A spin glass with unequal bonds on the three-leg ladder, repeating every 18 sites

The infinite three-leg ladder consists of the integer points (x, y) with y = 0, 2 (type A) or 1 (type B), with metric R² = x² + y². Spins σ = ±1 have H = −Σ J σσ′, with bonds on the pairs at R² = 1. The couplings have period (6,0). A cell's sites are a (0,0), b (1,0), c (2,0), d (3,0), e (4,0), f (5,0), g (0,1), h (1,1), i (2,1), j (3,1), k (4,1), l (5,1), m (0,2), n (1,2), o (2,2), p (3,2), q (4,2), r (5,2). Two letters name a bond, which may cross into the next cell. Unless listed, J = 1.

Sample 1: J = −1 on cd, ci, gh, hn, ij, kl, mn; J = 2 on fl, gl, qr; J = −3 on af, hi, io, mr; J = 3 on de, dj, ef, jk, no.
Sample 2: J = −1 on cd, ci, io, op, qr; J = −2 on bh, jp; J = 2 on ab, bc, ef, gm, kl, lr; J = 3 on af, fl, kq.
Sample 3: J = −1 on af, cd, dj, ef, fl, hi, jk, pq; J = −2 on ci, mr; J = 2 on ab, ag; J = 3 on bc, gl, gm, io, mn.
Sample 4: J = −1 on ab, dj, kl; J = −2 on ek, gh; J = 2 on io, jk, lr; J = 3 on bc, bh, cd, ef, mn, pq.

Bound each sample's ground-state energy per cell, E₀, over all configurations of the infinite lattice.

Per cell, E = −S + 2W, where S is the sum of the strengths |J|, and W is that sum over the broken (positive) terms. A loop with a negative product of J is frustrated: it must break a bond. If such loops are weighted so that those through each term add to at most its strength, their total weight is at most W. Those tried here repeat no letter, and loops must close in the infinite lattice.

Sample 1 has S = 51. Its shortest candidates have 4 terms (abhg, aflg, cdji, eflk, ghnm, glrm, hion, klrq), and the best weights give W ≥ 5. Breaking ag, cd, ek, hn, lr in every cell would pay for these, but gives deflkj no break. Allowing up to 6, 8, 10, 12 terms (16, 40, 84, 174 candidates) gives 5, 11/2, 11/2, 6.
The certificate puts weight 1 on aflg, cdji, glrm, hion, deflkj, abhionmrqkef. So E₀ ≥ −51 + 2·6 = −39.
Setting σ = +1 only on a, g, i, m breaks ab, cd, gl, hn, kl, so W = 6 and E₀ = −39. The shortest loops proved 83% of W. A ground state can break terms with spare strength only at zero density, and here these are af, bc, de, dj, ef, gh, hi, io, jk, jp, mr, no, op, pq, qr.

Sample 2 has S = 44. Its shortest candidates have 4 terms (abhg, hion, ijpo, jkqp, klrq), and the best weights give W ≥ 4. Breaking ag, io, jk, qr in every cell would pay for these, but gives abhglf no break. Allowing up to 6 terms (14 candidates) gives 5.
The certificate puts weight 1 on ijpo, jkqp, klrq, abhnmg, abhglf. So E₀ ≥ −44 + 2·5 = −34.
Setting σ = +1 only on b, c, p breaks ab, io, pq, qr, so W = 5 and E₀ = −34. The shortest loops proved 80% of W. Strength is spare on af, bc, cd, ci, de, dj, ef, ek, fl, gm, hi, kl, kq, lr, mr, no.

Sample 3 has S = 44. Its shortest candidates have 4 terms (cdji, glrm, hion), and the best weights give W ≥ 3. Breaking cd, hi, lr in every cell would pay for these, but gives bcionh no break. Allowing up to 6 terms (12 candidates) gives 4.
The certificate puts weight 1 on cdji, glrm, hion, glkqrm. So E₀ ≥ −44 + 2·4 = −36.
Setting σ = +1 only on f, i, j, o, p, r breaks cd, lr, no, qr, so W = 4 and E₀ = −36. The shortest loops proved 75% of W. Strength is spare on ab, af, ag, bc, bh, ci, de, ef, ek, fl, gh, gl, gm, io, jk, jp, mn, op, pq.

Sample 4 has S = 47. Its shortest candidates have 4 terms (cdji, ghnm, klrq), and the best weights give W ≥ 3. Breaking ci, gm, kl in every cell would pay for these, but gives bcdjih no break. Allowing up to 6 terms (12 candidates) gives 4.
The certificate puts weight 1 on cdji, klrq, ghnmrl, ghionm. So E₀ ≥ −47 + 2·4 = −39.
Setting σ = +1 only on b, c, d, e, f, h, l, r, and reversing all spins with each step of (6,0), breaks ci, hi, hn, qr, so W = 4 and E₀ = −39. The shortest loops proved 75% of W. Strength is spare on ab, af, ag, bc, bh, cd, de, ef, ek, fl, io, jk, jp, mn, op, pq.

All this took 0.4 s.